Magnetization steps of spins 1 on a tetrahedron with a bridging site beside each edge

All 10 sites have spin s = 1. H = Σ J Sᵢ·Sⱼ over 18 bonds:
J = 1 on 1–2, 1–3, 1–4, 1–5, 1–6, 1–7, 2–3, 2–4, 2–5, 2–8, 2–9, 3–4, 3–6, 3–8, 3–10, 4–7, 4–9, 4–10
Bound the lowest energy E(S) of each total spin. With M the total Sᶻ, which M are provably the ground state's in H − hM?

Bounds on E(S) are rounded outwards (lower ones down, upper ones up), and the largest ε is rounded up. Gaps, steps and percentages come from the printed numbers.

The polarized state has E(10) = 18×1 = 18. A magnon Σ uᵢS⁻ᵢ lowers this by ε if εuᵢ = Σⱼ J sⱼ(uᵢ − uⱼ). Here Σⱼ J sⱼ is 6 on {1,2,3,4} and 2 on {5…10}, which leads to ε(ε − 2)²(ε − 5)(ε² − 9ε + 12)³ = 0. The largest ε is the top root of ε² − 9ε + 12, just under 7.3723 (3-fold). With each spin split into 2s spins 1/2, magnons are bosons whose hard cores and SᶻSᶻ repulsion (J > 0) only raise the energy, so E(10 − k) ≥ 18 − 7.3723k, and ε is the saturation field.

For S = 6, split H − (14/3)M into solvable pieces, whose minima add up to a lower bound. S(A) sums the spins on the sites A, and a ⊗ b → c gives the sizes of two spins and of their sum. M′ is a piece's own M:
  (2/3) S₁·S(5,6,7) − 2M′ is least at 1 ⊗ 3 → 2: (2/3)×(−4) − 2×2 = −20/3; likewise S₂·S(5,8,9), S₃·S(6,8,10) and S₄·S(7,9,10)
  (1/6) S(1,2,5)² − (2/3)M′ is least at spin 1: (1/6)×2 − (2/3)×1 = −1/3; likewise S(1,3,6)², S(1,4,7)², S(2,3,8)², S(2,4,9)² and S(3,4,10)²
  (1/3) S(1,2,3,4)² − (2/3)M′ is least at spin 0: (1/3)×0 − (2/3)×0 = 0
Bonds in several pieces get their full J: 2/3 + 1/3 = 1 on 1–2, 1–5 (and bonds equivalent by symmetry). The pieces' fields total 2 + 4×2/3 = 14/3 on 1, 2, 3, 4; 2×2 + 2/3 = 14/3 on 5…10. Subtract the squares' s(s+1) terms, 26/3. The sum is −4×20/3 − 6×1/3 − 26/3 = −112/3, so at M = S, E(S) ≥ −112/3 + (14/3)S.

A moment bound minimizes ⟨H⟩ requiring only ⟨O†O⟩ ≥ 0 for spin polynomials O of a given degree (at degree 3, scalars and vectors on connected sites), and that S² acts as S(S+1) in the moments used. From degree 2 it also uses two facts about a sector's lowest state: ⟨[H, Sᵢ·Sⱼ×Sₖ]⟩ = 0, and ⟨[O, [H, O]]⟩ ≥ 0 for O = Σ c Sᵢ·Sⱼ. At S = 6 the sizes are 5 (<0.1 s), 69 (<0.1 s) and 347 (0.4 s) moments. Certified bounds on E(S), with the pieces retuned for each S:
S | multiplets | magnons ≥ | pieces ≥ | degree 1 ≥ | degree 2 ≥ | degree 3 ≥ | trial ≤
9 | 9 | 10.627 | 10.000 | −1.426 | 10.520 | 10.626 | 10.628
8 | 45 | 3.255 | 2.600 | −6.551 | 4.045 | 4.171 | 4.194
7 | 155 | −4.117 | −4.000 | −10.634 | −1.424 | −1.255 | −1.132
6 | 405 | −11.490 | −9.334 | −13.678 | −5.886 | −5.629 | −5.523
5 | 837 | −18.862 | −13.400 | −15.715 | −9.285 | −8.941 | −8.663
4 | 1398 | −26.234 | −16.400 | −16.873 | −11.561 | −11.166 | −10.858
3 | 1890 | −33.607 | −18.000 | −17.436 | −12.851 | −12.412 | −11.963
2 | 2025 | −40.979 | −18.000 | −17.695 | −13.156 | −12.795 | −12.446
1 | 1585 | −48.351 | −18.000 | −17.812 | −13.089 | −12.719 | −12.277
0 | 603 | −55.723 | −18.000 | −17.857 | −12.988 | −12.595 | −12.294

Relative to the spectrum's width, about 18 + 12.446 = 30.446, the worst gaps to the trial energies are 143% for magnons (at S = 0), 20% for pieces (at S = 3), 40% for degree 1 (at S = 9), 2.9% for degree 2 (at S = 3) and 1.5% for degree 3 (at S = 3).

M = S is lowest wherever its trial energy − hS is below the lower bound − hS′ of every other spin S′. That proves these steps below saturation:
  M = 4 between h = −10.858 + 12.412 = 1.554 and −8.941 + 10.858 = 1.917
  M = 5 between h = −8.663 + 11.166 = 2.503 and −5.629 + 8.663 = 3.034
  M = 6 between h = −5.523 + 8.941 = 3.418 and −1.255 + 5.523 = 4.268
  M = 7 between h = −1.132 + 5.629 = 4.497 and 4.171 + 1.132 = 5.303
  M = 8 between h = 4.194 + 1.255 = 5.449 and 10.627 − 4.194 = 6.433
  M = 9 between h = 10.628 − 4.171 = 6.457 and 18 − 10.628 = 7.372
The widest of these, at 4/5 of the full M, spans 13% of the saturation field. The table leaves M = 0, 1, 2 and 3 undecided.